Ternary alloy on the kagome lattice: how to share the energy among clusters

The infinite kagome lattice consists of the integer points (x, y) with x and y not both even, with metric R² = x² + xy + y². Each site holds an atom X, Y or Z. An X or Y has the energy −μ, and a pair of them has V, labelled by its symmetry class and species. Z has no energy.

class | R² | example | pairs per site
1 | 1 | (1,0) to (0,1) | 2
3 | 4 | (0,1) to (2,1), a site at its midpoint | 2

Bound the ground-state energy per site, E₀, for (V₁_XX, V₁_YY, V₁_XY, V₃_XX, V₃_YY, V₃_XY, μ_X, μ_Y) = (10, −4, 1, −4, 6, 3, 18, 9), (5, 4, 2, 1, 1, 1, 1, 3) and (5, 5, 1, 1, 1, 1, 4, 5).

With θ and P the fractions of sites and of ordered pairs that hold those species, the energy per site is E = 2V₁_XX P₁_XX + 2V₁_YY P₁_YY + 4V₁_XY P₁_XY + 2V₃_XX P₃_XX + 2V₃_YY P₃_YY + 4V₃_XY P₃_XY − μ_X θ_X − μ_Y θ_Y. If a cluster's energy ε averages to E over its symmetry images, then E₀ ≥ min ε. Equal shares divide each coefficient by the number of such terms in the cluster. Optimized shares, from a linear program, move weight between terms that are congruent under the lattice's symmetries. Consistent marginals also allow differences of congruent products that are not in H, which average to zero too. Every bound is checked exactly on all states. The clusters need not be nested, and a site's letter also stands for its value.

sites | cluster | terms in θ_X, θ_Y, P₁_XX, P₁_YY, P₁_XY, P₃_XX, P₃_YY, P₃_XY | states up to symmetry
4 | a (1,0), b (0,1), c (2,1), d (1,2) | 4, 4, 2, 2, 4, 2, 2, 4 | 27
5 | a (1,0), b (0,1), c (1,1), d (2,1), e (1,2) | 5, 5, 6, 6, 12, 2, 2, 4 | 81
7 | a (1,0), b (3,0), c (0,1), d (1,1), e (2,1), f (3,1), g (1,2) | 7, 7, 9, 9, 18, 4, 4, 8 | 1134

The 4-site cluster can be checked by hand. The table below lists its states up to symmetry, with their sums of the terms in θ_X, θ_Y, P₁_XX, P₁_YY, P₁_XY, P₃_XX, P₃_YY, P₃_XY, and their energies.
For (10, −4, 1, −4, 6, 3, 18, 9), equal shares for (θ_X, θ_Y, P₁_XX, P₁_YY, P₁_XY, P₃_XX, P₃_YY, P₃_XY) are (−9/2, −9/4, 10, −4, 1, −4, 6, 3), which gives ε₁ ≥ −57/4.
For (5, 4, 2, 1, 1, 1, 1, 3), equal shares are (−1/4, −3/4, 5, 4, 2, 1, 1, 1), which gives ε₂ ≥ −3/2.
For (5, 5, 1, 1, 1, 1, 4, 5), equal shares are (−1, −5/4, 5, 5, 1, 1, 1, 1), which gives ε₃ ≥ −5/2.

abcd | sums of its terms | 4ε₁ | 4ε₂ | 4ε₃
ZZZZ | 0, 0, 0, 0, 0, 0, 0, 0 | 0 | 0 | 0
ZZZX | 1, 0, 0, 0, 0, 0, 0, 0 | −18 | −1 | −4
ZZZY | 0, 1, 0, 0, 0, 0, 0, 0 | −9 | −3 | −5
ZZXX | 2, 0, 1, 0, 0, 0, 0, 0 | 4 | 18 | 12
ZZXY | 1, 1, 0, 0, 1, 0, 0, 0 | −23 | 4 | −5
ZZYY | 0, 2, 0, 1, 0, 0, 0, 0 | −34 | 10 | 10
ZXZX | 2, 0, 0, 0, 0, 0, 0, 0 | −36 | −2 | −8
ZXZY | 1, 1, 0, 0, 0, 0, 0, 0 | −27 | −4 | −9
ZXXZ | 2, 0, 0, 0, 0, 1, 0, 0 | −52 | 2 | −4
ZXXX | 3, 0, 1, 0, 0, 1, 0, 0 | −30 | 21 | 12
ZXXY | 2, 1, 0, 0, 1, 1, 0, 0 | −57 | 7 | −5
ZXYZ | 1, 1, 0, 0, 0, 0, 0, 1 | −15 | 0 | −5
ZXYX | 2, 1, 0, 0, 1, 0, 0, 1 | −29 | 7 | −5
ZXYY | 1, 2, 0, 1, 0, 0, 0, 1 | −40 | 13 | 10
ZYZY | 0, 2, 0, 0, 0, 0, 0, 0 | −18 | −6 | −10
ZYXX | 2, 1, 1, 0, 0, 0, 0, 1 | 7 | 19 | 11
ZYXY | 1, 2, 0, 0, 1, 0, 0, 1 | −20 | 5 | −6
ZYYZ | 0, 2, 0, 0, 0, 0, 1, 0 | 6 | −2 | −6
ZYYX | 1, 2, 0, 0, 1, 0, 1, 0 | −8 | 5 | −6
ZYYY | 0, 3, 0, 1, 0, 0, 1, 0 | −19 | 11 | 9
XXXX | 4, 0, 2, 0, 0, 2, 0, 0 | −24 | 44 | 32
XXXY | 3, 1, 1, 0, 1, 1, 0, 1 | −23 | 30 | 15
XXYY | 2, 2, 1, 1, 0, 0, 0, 2 | −6 | 36 | 30
XYXY | 2, 2, 0, 0, 2, 0, 0, 2 | −22 | 16 | −2
XYYX | 2, 2, 0, 0, 2, 1, 1, 0 | −38 | 16 | −2
XYYY | 1, 3, 0, 1, 1, 0, 1, 1 | −21 | 22 | 13
YYYY | 0, 4, 0, 2, 0, 0, 2, 0 | −20 | 28 | 28

For (10, −4, 1, −4, 6, 3, 18, 9), take species Y at (0,1), (1,1), (0,3), (3,3); species X at (1,0), (3,0), (1,2), (3,2); otherwise species Z, with periods (4,0), (0,4) (12-site 2×2 cell). Its moments (θ_X, θ_Y, P₁_XX, P₁_YY, P₁_XY, P₃_XX, P₃_YY, P₃_XY) are (1/3, 1/3, 0, 1/12, 1/6, 1/3, 0, 0), so E₀ ≤ −35/3. The table gives a lowest state of each cluster under equal shares, and its lower bounds. Gaps, in brackets, are relative to the ordering energy (a uniformly random configuration’s energy minus this one’s), −49/9 + 35/3 = 56/9. Consistent marginals gain nothing over optimized shares on these clusters. An entry “same” repeats the bound to its left.

sites | lowest state | equal | optimized
4 | ZXXY | −57/4 (42%) | same
5 | XXYXX | −81/5 (73%) | −35/3
7 | XXZZYYX | −914/63 (46%) | −35/3

So E₀ = −35/3. On 5 sites equal shares pick XXYXX, which, averaged over the cluster's symmetries, gives ⟨cʸ⟩ = 1 but ⟨aʸ⟩ = 0 (aˣ is 1 if a holds X, and otherwise 0), although these are congruent.

For (5, 4, 2, 1, 1, 1, 1, 3), take species Y where x − y ≡ 0 mod 3; otherwise species Z (9-site √3×√3 cell). Its moments are (0, 1/3, 0, 0, 0, 0, 0, 0), so E₀ ≤ −1. Gaps, in brackets, are relative to the ordering energy, 22/9 + 1 = 31/9. Consistent marginals gain nothing over optimized shares on these clusters.

sites | lowest state | equal | optimized
4 | ZYZY | −3/2 (15%) | same
5 | ZYZZY | −6/5 (5.8%) | −1
7 | ZZYZZYY | −9/7 (8.3%) | −1

So E₀ = −1.

For (5, 5, 1, 1, 1, 1, 4, 5), take species Y at (0,1), (1,2), (3,3); species X at (1,1), (3,2), (0,3); otherwise species Z, with periods (4,0), (0,4) (12-site 2×2 cell). Its moments are (1/4, 1/4, 0, 0, 1/8, 0, 0, 0), so E₀ ≤ −7/4. Gaps, in brackets, are relative to the ordering energy, 5/9 + 7/4 = 83/36. Consistent marginals gain nothing over optimized shares on these clusters.

sites | lowest state | equal | optimized
4 | ZYZY | −5/2 (33%) | same
5 | ZYXZY | −32/15 (17%) | −7/4
7 | ZZYZZYY | −15/7 (17%) | −7/4

So E₀ = −7/4.

The linear programs for the two largest clusters took 0.08 s on 5 sites and 0.5 s on 7 sites.